Raising a lower bound with T1 and T2 operators, a few at a time: one C–C σ bond and one C–N π bond of the anion [N-]=C=C=N

The anion C₂HN₂⁻ (SMILES [N-]=C=C=N, with its heavy atoms numbered from the left). Bond lengths in Å: N1–C2 1.18; C2–C3 1.37. We keep 4 electrons in 5 localized RHF/6-31G orbitals, and freeze the other 24. Filled in the mean field: 1 = σ(C2–C3), 2 = π(N1–C2). Empty: 3 = π*(N1–C2), 4 = σ*(C2–C3), 5 = outer π(N1–C2). Outer orbitals lie beyond the valence shells.

Let a_p and b_p remove an up and a down electron from orbital p, and E_pq = a_p†a_q + b_p†b_q. Then H = Σ h_pq E_pq + ½ Σ (pq|rs) (E_pq E_rs − δ_qr E_ps) is defined by these rounded integrals, with h_pq = h_qp and (pq|rs) = (qp|rs) = (rs|pq). Any others are set to zero. That can drop small repulsion integrals, apart from their mean field, which we add to h. With that and the rounding, this H is only a model of the active space. Energies are in millihartree.
h11 = −2164, h22 = −1533, h33 = −1176, h44 = −870, h55 = −564, h14 = −151, h23 = 206, h25 = 227, h35 = −158
(11|11) = 725, (11|22) = 399, (11|33) = 421, (11|44) = 664, (11|55) = 398, (22|22) = 492, (22|33) = 511, (22|44) = 373, (22|55) = 418, (33|33) = 554, (33|44) = 393, (33|55) = 430, (44|44) = 675, (44|55) = 375, (55|55) = 406
(12|12) = 29, (13|13) = 34, (14|14) = 145, (15|15) = 12, (23|23) = 153, (24|24) = 13, (25|25) = 61, (34|34) = 21, (35|35) = 68, (45|45) = 12
(11|14) = 25, (11|23) = −126, (11|25) = −79, (11|35) = 84, (22|14) = 70, (22|23) = 16, (22|25) = −80, (22|35) = 18, (33|14) = 82, (33|23) = 32, (33|25) = −105, (33|35) = 16, (44|14) = −23, (44|23) = −110, (44|25) = −77, (44|35) = 78, (55|14) = 72, (55|23) = −43, (55|25) = −59, (55|35) = 43
(12|13) = −30, (12|15) = −11, (12|24) = 15, (12|34) = −22, (12|45) = −13, (13|15) = 13, (13|24) = −18, (13|34) = 25, (13|45) = 15, (14|23) = −36, (14|25) = −35, (14|35) = 40, (15|24) = −9, (15|34) = 12, (15|45) = 10, (23|25) = 6, (23|35) = −81, (24|34) = −15, (24|45) = −11, (25|35) = −26, (34|45) = 13

E₀ is the lowest energy of this finite-basis H for N↑ = 2 up and N↓ = 2 down electrons. Write u_p = a_p†a_p and d_p = b_p†b_p for the occupations. ⟨H⟩ is linear in the moments, the expectation values of normal-ordered products, which make up the reduced density matrices (RDMs). As H is real, we can take the state to be real, so that a product and its adjoint have the same moment. We also average every state over exchanging up and down, so that ⟨d1⟩ = ⟨u1⟩ and so on. Minimizing ⟨H⟩ over all values of the moments that meet a chosen set of necessary conditions is a semidefinite program, and gives a lower bound (the variational 2-RDM method, or bootstrap).

The N-representability conditions that we impose are:
- Sum rules: ⟨(N↑ − 2)X⟩ = ⟨(N↓ − 2)X⟩ = 0, where X is 1, a_p†a_q or b_p†b_q.
- The square O†O has ⟨O†O⟩ ≥ 0 for every real combination O of the operators in a chosen basis, so that their moment matrix ⟨A†B⟩ is positive semidefinite. It has a block for each way of changing N↑ and N↓, up to exchanging them: a†a (with b†b and 1), a†b, aa, ba, a†a†, a†b†, a and a†. Complete blocks give the P (pair), Q (hole pair) and G (particle–hole) conditions.

For a cubic operator O, the three-body terms cancel in the anticommutator {O†, O} = O†O + OO†, which we take as its square. So ⟨{O†, O}⟩ ≥ 0 is one more condition on the same moments (Erdahl). Cubic operators in the basis get blocks of their own, with entries ⟨{A†, B}⟩. The blocks are a†aa (with b†ba) and b†aa, which if complete give the T2 condition, and aaa and baa, which give T1.

This H is small enough to diagonalize, so we do that first. To make a trial state, we take the main kets of the exact lowest state, and optimize and round their amplitudes. This trial state, which we don't normalize, gives an upper bound. In its kets, pq creates the singlet pair a_p†b_q† + a_q†b_p†, and pp creates a_p†b_p†.
ψ = 1000|11 22⟩ − 173|11 33⟩ − 58|22 44⟩ − 25|11 55⟩ − 16|12 34⟩ − 15|11 25⟩ − 15|22 33⟩ + 11|33 44⟩ + 10|14 25⟩ − 6|22 35⟩ − 5|12 45⟩ − 4|11 44⟩ − 4|22 55⟩ + 3|14 23⟩ − 2|11 35⟩ − 2|14 22⟩ + 2|14 33⟩ + 2|14 35⟩ + 2|44 55⟩ − |13 45⟩ + |25 44⟩
Its energy is U ≈ −4679.923, and its correlation energy, counted from its first ket, is 41. The orbitals hold 1.99, 1.94, 0.06, 0.01 and 0.00 electrons. By the gap we mean U minus the lower bound, and by a gain or loss a rise or fall of the lower bound. We also use E₀ to judge our progress and decide when to stop.

We start with every linear and quadratic operator in the basis. The bound is then −4681.179.

At each step we look for single operators or small groups that would rule out the current minimizer, and shortlist them, mainly by cheap estimates that use ψ. We try each candidate by solving again, and keep the one that raises the bound most per operator. Those that we show or work through are picked afterwards: the winner, and a sample that favours large gains and violations. Choices are made before rounding, and ties or very near ties are broken arbitrarily. Gains, losses and computed bounds follow from the rounded gaps, so a very small gain or loss shows as zero. Moments, matrix entries, weights and other diagnostics are each rounded from unrounded values, so they can disagree in the last digits, or show as zero when small. Numbers are computed in floating point unless they are called proved. Proved bounds are rounded outwards, and the windows between them come from the printed numbers, as do percentages. By the minimizer we mean the optimal moments, taken near their analytic centre if they aren't unique.

Step 1. The gap is 1.256. We try 13 candidates, and show 7.
Gains from some candidates: b3†b1a3 and b3†b2a4 → 0.054; b1†a4a2 and b2†a4a1 → 0.083; b1†a4a2, b2†a4a1 and b2†a3a2 → 0.167; b2†a4a1 → 0.030; b3†a4a3 → 0.000; b3a4a1 and b4a4a2 → 0.099; b3a4a1, b4a4a2 and b1a4a3 → 0.115.
A larger group can help where its members can't. So when progress is slow, we may also add many of a block's operators at once, and repeatedly drop those that the certificate needs least. Of the groups along the way that are small enough for one step (never over 14) and keep over 15% of the gain that the pruning starts with, we take the one that gains most per operator. Blocks that are hardly violated or lack fewer than four operators are left out. A dash means that the operators added gain too little to be worth pruning, or that pruning left no such group. In block a†aa the pruning starts from only 64 of the missing operators.
block | lowest eigenvalue if complete | missing operators | gain from all | group left by pruning | its gain | per operator
a†aa | −0.0018 | 175 | 1.223 | a4†a3a2, d1a1, b1†b2a2, d2a1, d3a1, b3†b4a2, d4a1 | 0.183 | 0.026
b†aa | −0.0011 | 50 | 1.173 | b1†a2a1, b1†a4a3, b3†a4a1, b3†a3a2, b4†a3a1, b4†a4a2, b5†a4a1 | 0.509 | 0.073
baa | −0.0011 | 50 | 1.083 | b4a2a1, b1a3a1, b2a4a1, b3a4a1, b1a5a1, b2a3a2, b1a4a2, b2a5a2, b4a4a3, b3a5a3, b5a5a3 | 0.671 | 0.061
We keep b1†a2a1, b1†a4a3, b3†a4a1, b3†a3a2, b4†a3a1, b4†a4a2 and b5†a4a1.

The dual solution is a certificate: it writes ⟨H⟩ as the bound plus nonnegative terms, such as weighted squares. A term's slack is its value in ψ, so the slacks add up to the gap and show where the bound, or ψ, falls short. In a tight certificate, an operator's square can therefore have a large weight only if the operator nearly annihilates ψ. A certificate's split into squares isn't unique, so squares that we quote in different places can come from different splits. If a square averages to −v at the minimizer, forcing it up to zero should raise the bound by about kv²/2, where k is its stiffness. A new operator often gains more than that, since it allows other squares too. One extra solve gives the stiffness of every square: 1/k = gᵀ(∇²Φ)⁻¹g, where g is the gradient of that average with respect to the independent moments, and Φ = −μ Σ log det is the interior-point solver's barrier, summed over the blocks and scalar inequalities, at the central path's point with μ = gap/200.

Step 2. The gap is 0.747. We try 22 candidates, and show 8.
Slack in each block or other part of the certificate, leaving out any that rounds to zero: a†a 0.40, a†b 0.11, aa 0.06, ba 0.08, a†b† 0.03, b†aa 0.07.
The minimizer has ⟨a1†b2†b1a3⟩ = 0.00043 (0.00009 in ψ; coefficient −120 in ⟨H⟩, counting every term with this moment). For A = b1†a2a1, B = b4†a4a2, C = b2†a3a2 and D = b4†a3a1,
⟨{A†, A}⟩ = ⟨u1⟩ + ⟨u1u2⟩ − ⟨u1d1⟩ − ⟨u1d2⟩ = 0.000259
⟨{A†, B}⟩ = ⟨a1†b4†b1a4⟩ = 0.000399, ⟨{B†, B}⟩ = ⟨u4⟩ + ⟨u2u4⟩ − ⟨u2d4⟩ − ⟨u4d4⟩ = 0.00112
⟨{A†, C}⟩ = ⟨a1†b2†b1a3⟩ = 0.000427, ⟨{B†, C}⟩ = −⟨a2†b4†b3a4⟩ = 0.00005, ⟨{C†, C}⟩ = ⟨u2⟩ + ⟨u2u3⟩ − ⟨u2d2⟩ − ⟨u2d3⟩ = 0.00120
⟨{A†, D}⟩ = −⟨a1†b3†b2a4⟩ = 0.00073, ⟨{B†, D}⟩ = ⟨a1†a3†a4a2⟩ = 0.0046, ⟨{C†, D}⟩ = −⟨a1†b2†b4a2⟩ = −0.0001, ⟨{D†, D}⟩ = ⟨u4⟩ + ⟨u1u3⟩ − ⟨u1d4⟩ − ⟨u3d4⟩ = 0.032
So O = A − 0.5B − 0.3C + 0.05D has ⟨{O†, O}⟩ = −0.000067, against 0.00010 in ψ.
Adding b2†a3a2 would give the enlarged matrix the lowest eigenvalue −0.000085, whose eigenvector's square has stiffness 2800000, which suggests a gain of 0.010. It gains 0.028.
Other candidates:
add | lowest eigenvector of the enlarged matrix | eigenvalue −v | eigenvector's square in ψ | k | kv²/2 | gain
b1†a3a1 | 0.7 b3†a3a2 − 0.6 b3†a4a1 + 0.4 b1†a3a1 + 0.2 b1†a2a1 + … | −0.00014 | 0.00016 | 1200000 | 0.012 | 0.032
b1†a5a4 | 0.7 b3†a4a1 − 0.6 b4†a4a2 + 0.3 b3†a3a2 + 0.015 b1†a5a4 + … | −0.00014 | 0.000089 | 3000000 | 0.029 | 0.058
b2†a4a1 | 0.8 b2†a4a1 + 0.6 b3†a4a1 + … | −0.00013 | 0.00022 | 1900000 | 0.016 | 0.023
b3†a5a3, b4†a5a4 | 0.7 b3†a5a3 + 0.5 b4†a5a4 + 0.4 b3†a3a2 + 0.3 b3†a4a1 + … | −0.00023 | 0.00013 | 520000 | 0.014 | 0.023
b4†a5a4 | 0.9 b3†a4a1 + 0.2 b4†a4a2 − 0.2 b3†a3a2 + 0.2 b4†a5a4 + … | −0.000026 | 0.00010 | 7100000 | 0.002 | 0.006
b5†a5a2 | 0.7 b5†a5a2 + 0.6 b4†a4a2 − 0.3 b3†a3a2 − 0.2 b1†a2a1 + … | −0.00019 | 0.000045 | 1400000 | 0.025 | 0.030
b2a5a2, b3a5a3 | b2a5a2 + 0.2 b3a5a3 | −0.00014 | 0.00011 | 990000 | 0.010 | 0.008
We keep b1†a5a4, which takes two electrons from σ*(C2–C3) and outer π(N1–C2) and puts one into σ(C2–C3).

Step 3. The gap is 0.689. We try 20 candidates, and show 9.
The minimizer has ⟨a2†b2†b3a3⟩ = −0.1688 (−0.1675 in ψ; coefficient 306 in ⟨H⟩). For A = b2a5a2, B = b3a5a3 and C = b1a3a1,
⟨{A†, A}⟩ = 1 − 2⟨u2⟩ − ⟨u5⟩ + ⟨u2u5⟩ + ⟨u2d2⟩ + ⟨u2d5⟩ = 0.02930
⟨{A†, B}⟩ = ⟨a2†b2†b3a3⟩ = −0.16876, ⟨{B†, B}⟩ = 1 − 2⟨u3⟩ − ⟨u5⟩ + ⟨u3u5⟩ + ⟨u3d3⟩ + ⟨u3d5⟩ = 0.9680
⟨{A†, C}⟩ = 0, ⟨{B†, C}⟩ = −⟨a1†b1†b5a3⟩ = 0.006, ⟨{C†, C}⟩ = 1 − 2⟨u1⟩ − ⟨u3⟩ + ⟨u1u3⟩ + ⟨u1d1⟩ + ⟨u1d3⟩ = 0.03
So O = A + 0.17B − 0.04C has ⟨{O†, O}⟩ = −0.00014, against 0.000087 in ψ.
Adding b1a3a1, b2a5a2 and b3a5a3 would give eigenvalue −0.00016 and stiffness 1400000, so we expect 0.018. They gain 0.016, though none of them helps alone.
Other candidates:
add | eigenvector | −v | in ψ | k | kv²/2 | gain
b1†a3a1 | 0.7 b3†a3a2 − 0.6 b3†a4a1 + 0.4 b1†a3a1 + 0.2 b1†a2a1 + … | −0.00019 | 0.00015 | 1100000 | 0.020 | 0.043
b1†a3a1, b1†a4a2, b3†a5a3 | 0.6 b3†a3a2 + 0.6 b1†a3a1 − 0.4 b3†a4a1 + 0.2 b3†a5a3 + … | −0.00038 | 0.00016 | 640000 | 0.046 | 0.069
b2†a4a1 | 0.7 b2†a4a1 + 0.7 b3†a4a1 − 0.04 b1†a2a1 − 0.04 b4†a4a2 + … | −0.00015 | 0.00016 | 1800000 | 0.020 | 0.029
b2†a3a2 | 0.8 b1†a2a1 + 0.4 b3†a3a2 − 0.3 b2†a3a2 − 0.3 b4†a4a2 + … | −0.00014 | 0.000088 | 1500000 | 0.015 | 0.036
b2†a5a2 | 0.7 b1†a2a1 − 0.6 b4†a4a2 + 0.3 b3†a3a2 + 0.1 b2†a5a2 + … | −0.0000092 | 0.000022 | 13000000 | 0.001 | 0.002
b3†a5a2 | 0.9 b3†a3a2 + 0.4 b5†a4a1 + 0.1 b3†a4a1 + 0.019 b3†a5a2 + … | −0.000011 | 0.000024 | 44000000 | 0.003 | 0.006
b4†a5a4 | b3†a4a1 − 0.2 b3†a3a2 + 0.2 b4†a5a4 − 0.1 b5†a4a1 + … | −0.000024 | 0.000070 | 7500000 | 0.002 | 0.005
b5†a5a2 | 0.7 b5†a5a2 + 0.6 b4†a4a2 − 0.3 b3†a3a2 + 0.1 b3†a4a1 + … | −0.00019 | 0.000053 | 1300000 | 0.023 | 0.032
We keep b1†a3a1, which takes two electrons from σ(C2–C3) and π*(N1–C2) and puts one into σ(C2–C3). The new certificate has b1†a3a1 in the square of b3†a4a1 − 0.63 b3†a3a2 + 0.3 b4†a4a2 − 0.2 b1†a3a1 + …, with weight 394, and its cross terms with b1†a3a1 supply −98 of the coefficient −120 of ⟨a1†b2†b1a3⟩ in ⟨H⟩.

Step 4. The gap is 0.646. We try 20 candidates, and show 10.
Terms with most slack, taking at most one from each block: the square of a4†a5 + b4†b5 − 0.7 a1†a2 − 0.7 b1†b2 + … with weight 108 has 0.11; the square of a3†b5 + 0.25 a5†b5 + 0.25 a2†b5 − 0.23 a1†b4 + … with weight 381 has 0.07; the square of b3†a4a1 + 0.28 b4†a4a2 − 0.27 b3†a3a2 − 0.25 b1†a2a1 + … with weight 565 has 0.035.
(a) The minimizer has ⟨u3d5⟩ = 0.00031 (0.00005 in ψ) and ⟨a3†b3†b5a5⟩ = 0.0047 (0.0043 in ψ; coefficient 136 in ⟨H⟩). For A = b5†a3a2, B = b4†a5a1, C = b3†a5a2 and D = b1†a5a4,
⟨{A†, A}⟩ = ⟨u5⟩ + ⟨u2u3⟩ − ⟨u2d5⟩ − ⟨u3d5⟩ = 0.001067
⟨{A†, B}⟩ = 0, ⟨{B†, B}⟩ = ⟨u4⟩ + ⟨u1u5⟩ − ⟨u1d4⟩ − ⟨u4d5⟩ = 0.00428
⟨{A†, C}⟩ = −⟨a3†b3†b5a5⟩ = −0.00468, ⟨{B†, C}⟩ = −⟨a1†b3†b4a2⟩ = −0.00391, ⟨{C†, C}⟩ = ⟨u3⟩ + ⟨u2u5⟩ − ⟨u2d3⟩ − ⟨u3d5⟩ = 0.0296
⟨{A†, D}⟩ = 0, ⟨{B†, D}⟩ = −⟨a1†b1†b4a4⟩ = 0.05890, ⟨{C†, D}⟩ = −⟨a1†b2†b4a3⟩ = −0.0170, ⟨{D†, D}⟩ = ⟨u1⟩ − ⟨u1d4⟩ − ⟨u1d5⟩ + ⟨u4u5⟩ = 0.994
So O = A + 0.8B + 0.24C − 0.045D has ⟨{O†, O}⟩ = −0.00010, against 0.00039 in ψ.
Adding b3†a5a2, b4†a5a1 and b5†a3a2 would give eigenvalue −0.00034 and stiffness 1200000, so we expect 0.069. They gain 0.108, and separately they gain 0.008, 0.015 and 0.009.
(b) For A = b2†a4a1 and B = b1†a3a1,
⟨{A†, A}⟩ = ⟨u2⟩ + ⟨u1u4⟩ − ⟨u1d2⟩ − ⟨u2d4⟩ = −0.00004
⟨{A†, B}⟩ = −⟨a1†b4†b3a2⟩ = −0.00043, ⟨{B†, B}⟩ = ⟨u1⟩ + ⟨u1u3⟩ − ⟨u1d1⟩ − ⟨u1d3⟩ = 0.0011
So O = A + 0.3B has ⟨{O†, O}⟩ = −0.00020, against 0.00015 in ψ.
Adding b2†a4a1 would give eigenvalue −0.00023 and stiffness 1200000, so we expect 0.032. It gains 0.044.
(c) The minimizer has ⟨a2†b2†b3a3⟩ = −0.1689 (−0.1675 in ψ; coefficient 306 in ⟨H⟩). For A = b2a5a2 and B = b3a5a3,
⟨{A†, A}⟩ = 1 − 2⟨u2⟩ − ⟨u5⟩ + ⟨u2u5⟩ + ⟨u2d2⟩ + ⟨u2d5⟩ = 0.02928
⟨{A†, B}⟩ = ⟨a2†b2†b3a3⟩ = −0.16889, ⟨{B†, B}⟩ = 1 − 2⟨u3⟩ − ⟨u5⟩ + ⟨u3u5⟩ + ⟨u3d3⟩ + ⟨u3d5⟩ = 0.9680
So O = A + 0.17B has ⟨{O†, O}⟩ = −0.00017, against 0.00011 in ψ.
Adding b2a5a2 and b3a5a3 would give eigenvalue −0.00018 and stiffness 1800000, so we expect 0.029. They gain 0.025, though neither helps alone.
Gains from other candidates: b1†a5a1 → 0.014; b1†a4a2 → 0.014; b2†a5a2 → 0.002; b3†a5a2 and b4†a5a1 → 0.050; b4†a5a1 → 0.015; b4†a4a3 → 0.009; b5†a5a2 → 0.029.
We keep b2†a4a1, which takes two electrons from σ(C2–C3) and σ*(C2–C3) and puts one into π(N1–C2). Since b2†a4a1 takes an electron from the nearly empty σ*(C2–C3), and its adjoint puts an electron into the nearly full σ(C2–C3), both nearly annihilate ψ, and its square averages to only 0.0003 there. The new certificate has b2†a4a1 in the square of b2†a4a1 + 0.62 b3†a3a2 + 0.38 b1†a3a1 + 0.29 b3†a4a1 + …, with weight 248, and its cross terms with b2†a4a1 supply 144 of the coefficient 824 of ⟨a2†a3⟩ in ⟨H⟩.

Step 5. The gap is 0.602. We try 19 candidates, and show 11.
(a) The minimizer has ⟨a2†b2†b3a3⟩ = −0.1689 (−0.1675 in ψ; coefficient 306 in ⟨H⟩). For A = b3†a5a2, B = b2†a5a3 and C = b1†a5a4,
⟨{A†, A}⟩ = ⟨u3⟩ + ⟨u2u5⟩ − ⟨u2d3⟩ − ⟨u3d5⟩ = 0.02963
⟨{A†, B}⟩ = −⟨a2†b2†b3a3⟩ = 0.16893, ⟨{B†, B}⟩ = ⟨u2⟩ − ⟨u2d3⟩ − ⟨u2d5⟩ + ⟨u3u5⟩ = 0.9679
⟨{A†, C}⟩ = −⟨a1†b2†b4a3⟩ = −0.0169, ⟨{B†, C}⟩ = −⟨a1†b3†b4a2⟩ = −0.004, ⟨{C†, C}⟩ = ⟨u1⟩ − ⟨u1d4⟩ − ⟨u1d5⟩ + ⟨u4u5⟩ = 0.99
So O = A − 0.17B + 0.016C has ⟨{O†, O}⟩ = −0.00010, against 0.000085 in ψ.
Adding b2†a5a3 and b3†a5a2 would give eigenvalue −0.00033 and stiffness 2000000, so we expect 0.11. They gain 0.125, and separately they gain 0.001 and 0.005.
(b) For A = b2†a4a1 and B = b1†a4a2,
⟨{A†, A}⟩ = ⟨u2⟩ + ⟨u1u4⟩ − ⟨u1d2⟩ − ⟨u2d4⟩ = 0.00017
⟨{A†, B}⟩ = −⟨a1†b1†b2a2⟩ = −0.00287, ⟨{B†, B}⟩ = ⟨u1⟩ − ⟨u1d2⟩ − ⟨u1d4⟩ + ⟨u2u4⟩ = 0.032
So O = A + 0.1B has ⟨{O†, O}⟩ = −0.000084, against 0.000078 in ψ.
Adding b1†a4a2 would give eigenvalue −0.00013 and stiffness 3300000, so we expect 0.028. It gains 0.043.
Gains from other candidates: b2†a2a1, b3†a3a1 and b4†a4a1 → 0.027; b2†a3a2 → 0.013; b3†a5a2 → 0.005; b4†a2a1 → 0.017; b4†a5a1 → 0.005; b5†a3a2 → 0.009; b5†a5a2 → 0.022; b1a3a1, b2a5a2 and b3a5a3 → 0.032; b2a5a2 and b3a5a3 → 0.023.
We keep b2†a5a3 and b3†a5a2. To see why b3†a5a2 and b2†a5a3 go together, note that (b3†a5a2)†|11 33⟩ = −(b2†a5a3)†|11 22⟩. These kets have amplitudes −173 and 1000 in ψ, so they cancel in the adjoint of b3†a5a2 − 0.17 b2†a5a3. Its square averages to 0.00031 in ψ, against 0.029 for b3†a5a2 alone. The new certificate has b2†a5a3 in the square of b3†a5a2 + b3†a3a2 + 0.75 b5†a4a1 − 0.17 b2†a5a3 + …, with weight 317, and its cross terms with b2†a5a3 supply 110 of the coefficient 306 of ⟨a2†b2†b3a3⟩ in ⟨H⟩.

Step 6. The gap is 0.477. We try 19 candidates, and show 7.
Slack by part: a†a 0.226, a†b 0.070, aa 0.013, ba 0.049, a†b† 0.041, b†aa 0.078.
(a) The minimizer has ⟨d1a2†a3⟩ = 0.0021 (0.0001 in ψ; coefficient −504 in ⟨H⟩). For A = b2†a4a1, B = b3†a4a1 and C = b1†a4a2,
⟨{A†, A}⟩ = ⟨u2⟩ + ⟨u1u4⟩ − ⟨u1d2⟩ − ⟨u2d4⟩ = 0.000219
⟨{A†, B}⟩ = ⟨a2†a3⟩ − ⟨d1a2†a3⟩ − ⟨d4a2†a3⟩ = −0.00006, ⟨{B†, B}⟩ = ⟨u3⟩ + ⟨u1u4⟩ − ⟨u1d3⟩ − ⟨u3d4⟩ = 0.0003
⟨{A†, C}⟩ = −⟨a1†b1†b2a2⟩ = −0.00301, ⟨{B†, C}⟩ = −⟨a1†b1†b3a2⟩ = −0.0001, ⟨{C†, C}⟩ = ⟨u1⟩ − ⟨u1d2⟩ − ⟨u1d4⟩ + ⟨u2u4⟩ = 0.0328
So O = A + 0.2B + 0.1C has ⟨{O†, O}⟩ = −0.000071, against 0.000092 in ψ.
Adding b1†a4a2 would give eigenvalue −0.00016 and stiffness 1800000, so we expect 0.023. It gains 0.043.
(b) The minimizer has ⟨a2†b2†b3a3⟩ = −0.1688 (−0.1675 in ψ; coefficient 306 in ⟨H⟩). For A = b2a5a2 and B = b3a5a3,
⟨{A†, A}⟩ = 1 − 2⟨u2⟩ − ⟨u5⟩ + ⟨u2u5⟩ + ⟨u2d2⟩ + ⟨u2d5⟩ = 0.029400
⟨{A†, B}⟩ = ⟨a2†b2†b3a3⟩ = −0.16878, ⟨{B†, B}⟩ = 1 − 2⟨u3⟩ − ⟨u5⟩ + ⟨u3u5⟩ + ⟨u3d3⟩ + ⟨u3d5⟩ = 0.9678
So O = A + 0.174B has ⟨{O†, O}⟩ = −0.000034, against 0.00011 in ψ.
Adding b2a5a2 and b3a5a3 would give eigenvalue −0.000033 and stiffness 2900000, so we expect 0.002. They gain 0.003, though neither helps alone.
(c) For A = b5†a5a2, B = b4†a4a2 and C = b4†a3a1,
⟨{A†, A}⟩ = ⟨u5⟩ + ⟨u2u5⟩ − ⟨u2d5⟩ − ⟨u5d5⟩ = 0.000051
⟨{A†, B}⟩ = −⟨a4†b5†b4a5⟩ = −0.000229, ⟨{B†, B}⟩ = ⟨u4⟩ + ⟨u2u4⟩ − ⟨u2d4⟩ − ⟨u4d4⟩ = 0.00127
⟨{A†, C}⟩ = 0, ⟨{B†, C}⟩ = ⟨a1†a3†a4a2⟩ = 0.0047, ⟨{C†, C}⟩ = ⟨u4⟩ + ⟨u1u3⟩ − ⟨u1d4⟩ − ⟨u3d4⟩ = 0.033
So O = A + 0.4B − 0.05C has ⟨{O†, O}⟩ = −0.000035, against 0.000074 in ψ.
Adding b5†a5a2 would give eigenvalue −0.00012 and stiffness 1300000, so we expect 0.009. It gains 0.013.
Gains from other candidates: b1†a4a2, b4†a5a1 and b5†a3a2 → 0.101; b2†a3a2 → 0.018; b4†a5a1 → 0.020; b5†a3a2 → 0.023.
We keep b1†a4a2, which takes two electrons from π(N1–C2) and σ*(C2–C3) and puts one into σ(C2–C3). The new certificate has b1†a4a2 in the square of b3†a4a1 + 0.84 b2†a4a1 + 0.7 b4†a4a2 − 0.56 b1†a2a1 + 0.12 b1†a4a2 + …, with weight 293, and its cross terms with b1†a4a2 supply 38 of the coefficient 220 of ⟨u2a1†a4⟩ in ⟨H⟩.

Step 7. The gap is 0.434. We try 19 candidates, and show 8.
Terms with most slack: the square of a1†a4 + b1†b4 − 0.37 a2†a5 − 0.37 b2†b5 + … with weight 522 has 0.06; the square of b2†a4a1 + 0.99 b4†a4a2 + 0.8 b3†a4a1 − 0.72 b1†a2a1 + … with weight 164 has 0.043; the square of a3†b5 + 0.93 a2†b5 − 0.8 a1†b4 + 0.42 a2†b2 + … with weight 220 has 0.030.
(a) The minimizer has ⟨u1d3⟩ = 0.02946 (0.02914 in ψ). For A = b5†a5a2, B = b3†a4a1, C = b4†a4a2 and D = b4†a3a1,
⟨{A†, A}⟩ = ⟨u5⟩ + ⟨u2u5⟩ − ⟨u2d5⟩ − ⟨u5d5⟩ = 0.000072
⟨{A†, B}⟩ = 0, ⟨{B†, B}⟩ = ⟨u3⟩ + ⟨u1u4⟩ − ⟨u1d3⟩ − ⟨u3d4⟩ = 0.00027
⟨{A†, C}⟩ = −⟨a4†b5†b4a5⟩ = −0.000225, ⟨{B†, C}⟩ = −⟨a1†b4†b3a2⟩ = −0.00043, ⟨{C†, C}⟩ = ⟨u4⟩ + ⟨u2u4⟩ − ⟨u2d4⟩ − ⟨u4d4⟩ = 0.00128
⟨{A†, D}⟩ = 0, ⟨{B†, D}⟩ = −⟨a3†b3†b4a4⟩ = −0.00129, ⟨{C†, D}⟩ = ⟨a1†a3†a4a2⟩ = 0.00472, ⟨{D†, D}⟩ = ⟨u4⟩ + ⟨u1u3⟩ − ⟨u1d4⟩ − ⟨u3d4⟩ = 0.032
So O = A + 0.5B + 0.5C − 0.06D has ⟨{O†, O}⟩ = −0.000071, against 0.000044 in ψ.
Adding b5†a5a2 would give eigenvalue −0.000073 and stiffness 2200000, so we expect 0.006. It gains 0.012.
(b) For A = b1a4a1 and B = b2a4a2,
⟨{A†, A}⟩ = 1 − 2⟨u1⟩ − ⟨u4⟩ + ⟨u1u4⟩ + ⟨u1d1⟩ + ⟨u1d4⟩ = 0.000204
⟨{A†, B}⟩ = ⟨a1†b1†b2a2⟩ = 0.00285, ⟨{B†, B}⟩ = 1 − 2⟨u2⟩ − ⟨u4⟩ + ⟨u2u4⟩ + ⟨u2d2⟩ + ⟨u2d4⟩ = 0.0328
So O = A − 0.1B has ⟨{O†, O}⟩ = −0.000038, against 0.000075 in ψ.
Adding b1a4a1 and b2a4a2 would give eigenvalue −0.000043 and stiffness 1800000, so we expect 0.002. They gain 0.002, though neither helps alone.
Gains from other candidates: b1†a5a1 → 0.029; b2†a2a1 and b5†a5a1 → 0.017; b2†a3a2, b4†a2a1 and b4†a4a3 → 0.048; b4†a2a1 → 0.005; b4†a5a1 → 0.011; b5†a3a2 → 0.028.
We keep b1†a5a1, which takes two electrons from σ(C2–C3) and outer π(N1–C2) and puts one into σ(C2–C3).

Step 8. The gap is 0.405. We try 17 candidates, and show 7.
add | eigenvector | −v | in ψ | k | kv²/2 | gain
b2†a3a2 | 0.4 b4†a4a2 + 0.4 b2†a3a2 − 0.4 b1†a2a1 − 0.3 b3†a3a2 + … | −0.000059 | 0.00021 | 1400000 | 0.002 | 0.016
b2†a3a2, b4†a4a3 | 0.5 b4†a4a3 − 0.5 b1†a3a1 + 0.4 b2†a3a2 − 0.3 b3†a3a2 + … | −0.00018 | 0.00021 | 690000 | 0.011 | 0.038
b2†a3a2, b5†a3a2 | 0.5 b5†a4a1 − 0.5 b5†a3a2 − 0.4 b1†a3a1 − 0.4 b3†a3a2 + … | −0.00016 | 0.00022 | 580000 | 0.007 | 0.043
b4†a5a1 | 0.8 b4†a4a2 − 0.5 b4†a5a1 + 0.2 b1†a3a1 − 0.1 b3†a3a2 + … | −0.00012 | 0.000041 | 2100000 | 0.015 | 0.017
b4†a5a4 | 0.7 b3†a4a1 + 0.4 b5†a4a1 + 0.4 b3†a5a2 + 0.2 b4†a5a4 + … | −0.000021 | 0.000072 | 8100000 | 0.002 | 0.006
b5†a3a2 | 0.5 b5†a4a1 − 0.5 b5†a3a2 − 0.4 b3†a3a2 − 0.3 b1†a3a1 + … | −0.00011 | 0.00011 | 2000000 | 0.012 | 0.027
b5†a5a2 | 0.7 b5†a5a2 + 0.4 b4†a4a2 + 0.4 b3†a5a2 − 0.2 b1†a2a1 + … | −0.000067 | 0.000019 | 1800000 | 0.004 | 0.010
We keep b5†a3a2, which takes two electrons from π(N1–C2) and π*(N1–C2) and puts one into outer π(N1–C2). Since b5†a3a2 takes an electron from the nearly empty π*(N1–C2), and its adjoint takes an electron from the nearly empty outer π(N1–C2), both nearly annihilate ψ, and its square averages to only 0.0011 there. The new certificate has b5†a3a2 in the square of b4†a4a2 + 0.88 b3†a4a1 + 0.86 b5†a3a2 − 0.85 b1†a2a1 + …, with weight 171.

Step 9. The gap is 0.378. We try 16 candidates, and show 6.
add | eigenvector | −v | in ψ | k | kv²/2 | gain
b2†a2a1, b5†a5a1 | 0.9 b2†a2a1 + 0.5 b5†a5a1 | −0.00015 | 0.000067 | 1700000 | 0.019 | 0.017
b2†a3a2 | 0.5 b1†a2a1 − 0.4 b2†a3a2 − 0.4 b4†a4a2 + 0.3 b1†a3a1 + … | −0.000091 | 0.00021 | 1100000 | 0.005 | 0.016
b2†a3a2, b4†a2a1, b4†a4a3 | 0.6 b2†a3a2 − 0.6 b1†a3a1 + 0.4 b4†a4a3 − 0.2 b3†a3a2 + … | −0.00033 | 0.00014 | 330000 | 0.018 | 0.039
b2†a3a2, b4†a4a3 | 0.5 b4†a4a3 − 0.5 b1†a3a1 + 0.4 b2†a3a2 − 0.4 b3†a3a2 + … | −0.00020 | 0.00017 | 710000 | 0.014 | 0.029
b4†a5a1 | 0.6 b4†a5a1 − 0.5 b4†a4a2 + 0.3 b5†a3a2 + 0.3 b3†a3a2 + … | −0.00015 | 0.000053 | 1200000 | 0.014 | 0.025
b1a4a1, b2a4a2 | b1a4a1 − 0.08 b2a4a2 | −0.000065 | 0.000069 | 1600000 | 0.003 | 0.003
We keep b4†a5a1, which takes two electrons from σ(C2–C3) and outer π(N1–C2) and puts one into σ*(C2–C3). Note that (b4†a5a1)†|22 44⟩ = −(b1†a5a4)†|11 22⟩. These kets have amplitudes −58 and 1000 in ψ, so they cancel in the adjoint of b4†a5a1 − 0.058 b1†a5a4. Its square averages to 0.0011 in ψ, against 0.0044 for b4†a5a1 alone. The new certificate has b4†a5a1 in the square of b4†a5a1 + 0.93 b3†a4a1 + 0.89 b5†a3a2 + 0.78 b3†a3a2 + …, with weight 117.

Step 10. The gap is 0.353. We try 15 candidates, and show 8.
Slack by part: a†a 0.174, a†b 0.048, aa 0.010, ba 0.026, a†b† 0.021, b†aa 0.074.
add | eigenvector | −v | in ψ | k | kv²/2 | gain
b2†a2a1, b5†a5a1 | 0.9 b2†a2a1 + 0.5 b5†a5a1 | −0.00019 | 0.000068 | 3500000 | 0.063 | 0.039
b2†a3a2 | 0.6 b1†a2a1 − 0.5 b2†a3a2 + 0.4 b1†a3a1 − 0.4 b4†a5a1 + … | −0.00019 | 0.00017 | 880000 | 0.016 | 0.039
b2†a3a2, b4†a2a1, b4†a4a3 | 0.6 b2†a3a2 − 0.5 b1†a3a1 + 0.4 b4†a4a3 − 0.2 b1†a2a1 + … | −0.00039 | 0.00013 | 580000 | 0.044 | 0.101
b2†a3a2, b4†a4a3 | 0.5 b2†a3a2 − 0.5 b1†a3a1 + 0.5 b4†a4a3 − 0.4 b1†a2a1 + … | −0.00029 | 0.00015 | 850000 | 0.036 | 0.070
b4†a4a3 | 0.6 b3†a3a2 − 0.6 b4†a4a3 + 0.4 b1†a3a1 − 0.3 b2†a4a1 + … | −0.000075 | 0.000062 | 1700000 | 0.005 | 0.015
b4†a5a4 | 0.5 b4†a5a1 − 0.5 b1†a2a1 + 0.5 b3†a4a1 + 0.3 b4†a5a4 + … | −0.000035 | 0.000059 | 6500000 | 0.004 | 0.009
b5†a5a2 | 0.8 b5†a5a2 + 0.4 b4†a4a2 + 0.3 b3†a5a2 + 0.3 b3†a4a1 + … | −0.000057 | 0.000015 | 4300000 | 0.007 | 0.016
b1a4a1, b2a4a2 | b1a4a1 − 0.08 b2a4a2 | −0.000076 | 0.000070 | 2700000 | 0.008 | 0.009
We keep b2†a3a2, which takes two electrons from π(N1–C2) and π*(N1–C2) and puts one into π(N1–C2). The new certificate has b2†a3a2 in the square of b1†a2a1 − 0.87 b3†a4a1 − 0.73 b4†a5a1 − 0.45 b2†a3a2 + …, with weight 214.

Step 11. The gap is 0.314. We try 13 candidates, and show 10.
Terms with most slack: the square of a1†a4 + b1†b4 − 0.59 a2†a5 − 0.59 b2†b5 + … with weight 304 has 0.05; the square of b3†a4a1 + 0.51 b2†a4a1 + 0.41 b5†a4a1 + 0.4 b4†a5a1 + … with weight 416 has 0.043.
(a) The minimizer has ⟨u3d4⟩ = 0.0011 (0.0007 in ψ) and ⟨a1†b2†b1a2⟩ = 0.00044 (0.00073 in ψ; coefficient 58 in ⟨H⟩). For A = b4†a4a3, B = b1†a3a1, C = b2†a3a2 and D = b1†a4a2,
⟨{A†, A}⟩ = ⟨u4⟩ + ⟨u3u4⟩ − ⟨u3d4⟩ − ⟨u4d4⟩ = 0.000275
⟨{A†, B}⟩ = ⟨a1†b4†b1a4⟩ = 0.000453, ⟨{B†, B}⟩ = ⟨u1⟩ + ⟨u1u3⟩ − ⟨u1d1⟩ − ⟨u1d3⟩ = 0.00131
⟨{A†, C}⟩ = ⟨a2†b4†b2a4⟩ = −0.000348, ⟨{B†, C}⟩ = −⟨a1†b2†b1a2⟩ = −0.00044, ⟨{C†, C}⟩ = ⟨u2⟩ + ⟨u2u3⟩ − ⟨u2d2⟩ − ⟨u2d3⟩ = 0.00115
⟨{A†, D}⟩ = −⟨a1†b3†b2a4⟩ = 0.00074, ⟨{B†, D}⟩ = ⟨a1†a3†a4a2⟩ = 0.00459, ⟨{C†, D}⟩ = −⟨a1†b3†b4a2⟩ = −0.00393, ⟨{D†, D}⟩ = ⟨u1⟩ − ⟨u1d2⟩ − ⟨u1d4⟩ + ⟨u2u4⟩ = 0.0325
So O = A − 0.6B + 0.4C + 0.1D has ⟨{O†, O}⟩ = −0.000072, against 0.00029 in ψ.
Adding b4†a4a3 would give eigenvalue −0.00018 and stiffness 1100000, so we expect 0.018. It gains 0.031.
(b) For A = b1a4a1 and B = b2a4a2,
⟨{A†, A}⟩ = 1 − 2⟨u1⟩ − ⟨u4⟩ + ⟨u1u4⟩ + ⟨u1d1⟩ + ⟨u1d4⟩ = 0.00015
⟨{A†, B}⟩ = ⟨a1†b1†b2a2⟩ = 0.00277, ⟨{B†, B}⟩ = 1 − 2⟨u2⟩ − ⟨u4⟩ + ⟨u2u4⟩ + ⟨u2d2⟩ + ⟨u2d4⟩ = 0.032
So O = A − 0.1B has ⟨{O†, O}⟩ = −0.000084, against 0.000075 in ψ.
Adding b1a4a1 and b2a4a2 would give eigenvalue −0.000089 and stiffness 2700000, so we expect 0.011. They gain 0.008, though neither helps alone.
Gains from other candidates: b2†a5a2 → 0.013; b2†a5a2, b4†a2a1 and b4†a4a3 → 0.087; b3†a5a3 → 0.015; b4†a2a1 → 0.021; b4†a2a1 and b4†a4a3 → 0.062; b4†a2a1, b4†a4a3 and b4†a5a4 → 0.091; b4†a5a4 → 0.014; b5†a5a3 → 0.022.
We keep b4†a4a3, which takes two electrons from π*(N1–C2) and σ*(C2–C3) and puts one into σ*(C2–C3). The new certificate has b4†a4a3 in the square of b2†a4a1 + 0.64 b3†a4a1 − 0.6 b1†a2a1 + 0.59 b4†a4a3 + …, with weight 280.

Step 12. The gap is 0.283. We try 14 candidates, and show 10.
(a) For A = b4†a4a3, B = b4†a5a4 and C = b1†a3a1,
⟨{A†, A}⟩ = ⟨u4⟩ + ⟨u3u4⟩ − ⟨u3d4⟩ − ⟨u4d4⟩ = 0.00030
⟨{A†, B}⟩ = −⟨u4a3†a5⟩ + ⟨d4a3†a5⟩ = 0.00042, ⟨{B†, B}⟩ = ⟨u4⟩ + ⟨u4u5⟩ − ⟨u4d4⟩ − ⟨u4d5⟩ = 0.00073
⟨{A†, C}⟩ = ⟨a1†b4†b1a4⟩ = 0.00044, ⟨{B†, C}⟩ = 0, ⟨{C†, C}⟩ = ⟨u1⟩ + ⟨u1u3⟩ − ⟨u1d1⟩ − ⟨u1d3⟩ = 0.0013
So O = A − 0.5B − 0.3C has ⟨{O†, O}⟩ = −0.000085, against 0.00010 in ψ.
Adding b4†a5a4 would give eigenvalue −0.00015 and stiffness 1800000, so we expect 0.020. It gains 0.036.
(b) The minimizer has ⟨u3d3⟩ = 0.0297 (0.0292 in ψ). For A = b4†b2a4, B = b3†b2a3 and C = b1†b2a1,
⟨{A†, A}⟩ = ⟨u4⟩ − ⟨u2u4⟩ + ⟨u2d4⟩ − ⟨u4d4⟩ = 0.00057
⟨{A†, B}⟩ = −⟨a3†b4†b3a4⟩ = −0.00068, ⟨{B†, B}⟩ = ⟨u3⟩ − ⟨u2u3⟩ + ⟨u2d3⟩ − ⟨u3d3⟩ = 0.00068
⟨{A†, C}⟩ = −⟨a1†b4†b1a4⟩ = −0.00044, ⟨{B†, C}⟩ = −⟨a1†b3†b1a3⟩ = 0.00007, ⟨{C†, C}⟩ = ⟨u1⟩ − ⟨u1u2⟩ − ⟨u1d1⟩ + ⟨u1d2⟩ = 0.0023
So O = A + 0.9B + 0.2C has ⟨{O†, O}⟩ = −0.00016, against 0.00028 in ψ.
Adding b1†b2a1, b3†b2a3 and b4†b2a4 would give eigenvalue −0.000090 and stiffness 1800000, so we expect 0.007. They gain 0.006, though none of them helps alone.
(c) For A = b1a4a1 and B = b2a4a2,
⟨{A†, A}⟩ = 1 − 2⟨u1⟩ − ⟨u4⟩ + ⟨u1u4⟩ + ⟨u1d1⟩ + ⟨u1d4⟩ = 0.000162
⟨{A†, B}⟩ = ⟨a1†b1†b2a2⟩ = 0.00273, ⟨{B†, B}⟩ = 1 − 2⟨u2⟩ − ⟨u4⟩ + ⟨u2u4⟩ + ⟨u2d2⟩ + ⟨u2d4⟩ = 0.0328
So O = A − 0.1B has ⟨{O†, O}⟩ = −0.000056, against 0.000075 in ψ.
Adding b1a4a1 and b2a4a2 would give eigenvalue −0.000065 and stiffness 2600000, so we expect 0.005. They gain 0.005, though neither helps alone.
Gains from other candidates: b2†a5a2 → 0.012; b3†a5a3 → 0.021; b4†a2a1 → 0.031; b5†a5a2 → 0.012; b5†a5a3 → 0.009; b1a4a1, b4a4a1 and b2a4a2 → 0.009; b1a4a1, b2a4a2 and b5a4a3 → 0.011.
We keep b4†a5a4, which takes two electrons from σ*(C2–C3) and outer π(N1–C2) and puts one into σ*(C2–C3).

In tables, O combines the new operators, and perhaps some already in the basis, so that its square has a negative average at the minimizer.

Steps 13 to 16, showing only what we keep:
step | gap | add | O | ⟨{O†, O}⟩ | in ψ | gain
13 | 0.247 | b4†a2a1 | (no short one found with round coefficients and a sizeable violation) | – | – | 0.024
14 | 0.223 | b5†a5a2 | (no short one found with round coefficients and a sizeable violation) | – | – | 0.024
15 | 0.199 | b3†a5a3 | b3†a5a3 + b4†a5a4 + 0.2 b1†a5a1 − 0.01 b4†a2a1 | −0.000071 | 0.00012 | 0.023
16 | 0.176 | b5†a5a3 | (no short one found with round coefficients and a sizeable violation) | – | – | 0.006

Step 17. The gap is 0.170. We try 10 candidates, and show 3.
Slack by part: a†a 0.098, a†b 0.002, aa 0.002, ba 0.013, a†b† 0.007, b†aa 0.048.
Terms with most slack: the square of a2†a3 + b2†b3 + 0.8 a2†a5 + 0.8 b2†b5 + … with weight 171 has 0.055; the square of b3†a4a1 + 0.58 b3†a5a2 + 0.57 b5†a4a1 + 0.4 b4†a5a1 + … with weight 487 has 0.023.
Gains from some candidates: b2†a2a1, b4†a4a1 and b5†a5a1 → 0.000; b2†a5a2 → 0.003; b2†a4a3, b3†a3a1 and b3†a4a2 → 0.000.
We again add many operators at once and prune them. In block a†aa the pruning starts from only 64 of the missing operators.
block | lowest eigenvalue if complete | missing operators | gain from all | group left by pruning | its gain | per operator
a†aa | −0.00020 | 175 | 0.137 | – | – | –
b†aa | −0.00017 | 27 | 0.087 | b2†a2a1, b2†a3a1, b2†a4a3, b2†a5a4, b3†a2a1, b3†a3a1, b3†a4a2, b4†a3a2, b5†a2a1, b5†a4a2 | 0.037 | 0.0037
baa | −0.00010 | 50 | 0.059 | b2a2a1, b3a2a1, b2a3a1, b3a3a1, b1a4a1, b4a4a1, b2a4a2, b5a4a2, b2a4a3, b3a4a3, b5a4a3, b4a5a3, b3a5a4, b5a5a4 | 0.039 | 0.0028
We keep b2†a2a1, b2†a3a1, b2†a4a3, b2†a5a4, b3†a2a1, b3†a3a1, b3†a4a2, b4†a3a2, b5†a2a1 and b5†a4a2.

Steps 18 and 19, showing only what we keep:
step | gap | add | O | ⟨{O†, O}⟩ | in ψ | gain
18 | 0.133 | b1†a4a1 | (no short one found with round coefficients and a sizeable violation) | – | – | 0.005
19 | 0.128 | b3†a5a4, b4†a4a1, b5†a5a1, b5†a4a3 | (no short one found with round coefficients and a sizeable violation) | – | – | 0.018

With 38 operators added, the bound is −4680.033 and the gap is 0.110. We stop here to keep the program small.

To judge what completing one block would gain, we can add up kv²/2 over the negative eigenvectors that it would have at the last minimizer:
block | lowest eigenvalue | Σ kv²/2 | gain
a†aa | −0.000089 | 0.12 | 0.077
b†aa | −0.000066 | 0.015 | 0.027
aaa | 0 | 0 | 0.000
baa | −0.000062 | 0.021 | 0.021
Completing every cubic block would leave a gap of 0.033.

Call an orbital full if it holds over 1.5 electrons in ψ, empty if under 0.5, and otherwise half-full. This is what the bound loses when a whole class of operators is taken out of the basis, leaving aside the constant and any linear operators:
takes electrons from | puts them into | operators | loss
full, full | full | 2 | 0.064
empty, full | full | 7 | 0.184
empty, empty | full | 5 | 0.347
full, full | empty | 3 | 0.042
empty, full | empty | 15 | 0.586
empty, empty | empty | 6 | 0.042

The sum-of-squares certificate for the conditions that we chose, rounded to rational numbers and verified in exact arithmetic, proves E₀ ≥ −4680.034. These are some of its main squares:
weight | operator | slack
772 | b3†a4a1 − 0.42 b4†a4a2 + 0.41 b5†a4a1 − 0.25 b5†a5a3 + … | 0.009
629 | b3†a5a2 + 0.45 b4†a4a3 + 0.41 b5†a5a2 − 0.35 b2†a4a1 + … | 0.015
409 | b2†a2a1 − 0.39 b3†a3a1 − 0.19 b1†a4a1 − 0.17 b4†a3a2 + … | 0.013
300 | b4†a4a2 − 0.62 b4†a5a1 − 0.32 b1†a2a1 − 0.31 b3†a3a2 + … | 0.003
192 | b3†a3a2 − 0.66 b4†a4a3 + 0.6 b5†a3a2 + 0.49 b1†a3a1 + … | 0.001
175 | b4†a4a1 + 0.64 b1†a4a1 − 0.58 b5†a5a1 + 0.34 b3†a4a2 + … | 0.001

With the trial state, we have proved −4680.034 ≤ E₀ ≤ −4679.923, a window of 0.111, or 0.27% of ψ's correlation energy. Our earlier diagonalization gave E₀ ≈ −4679.954, so the lower bound is off by 0.080 and the upper by 0.031.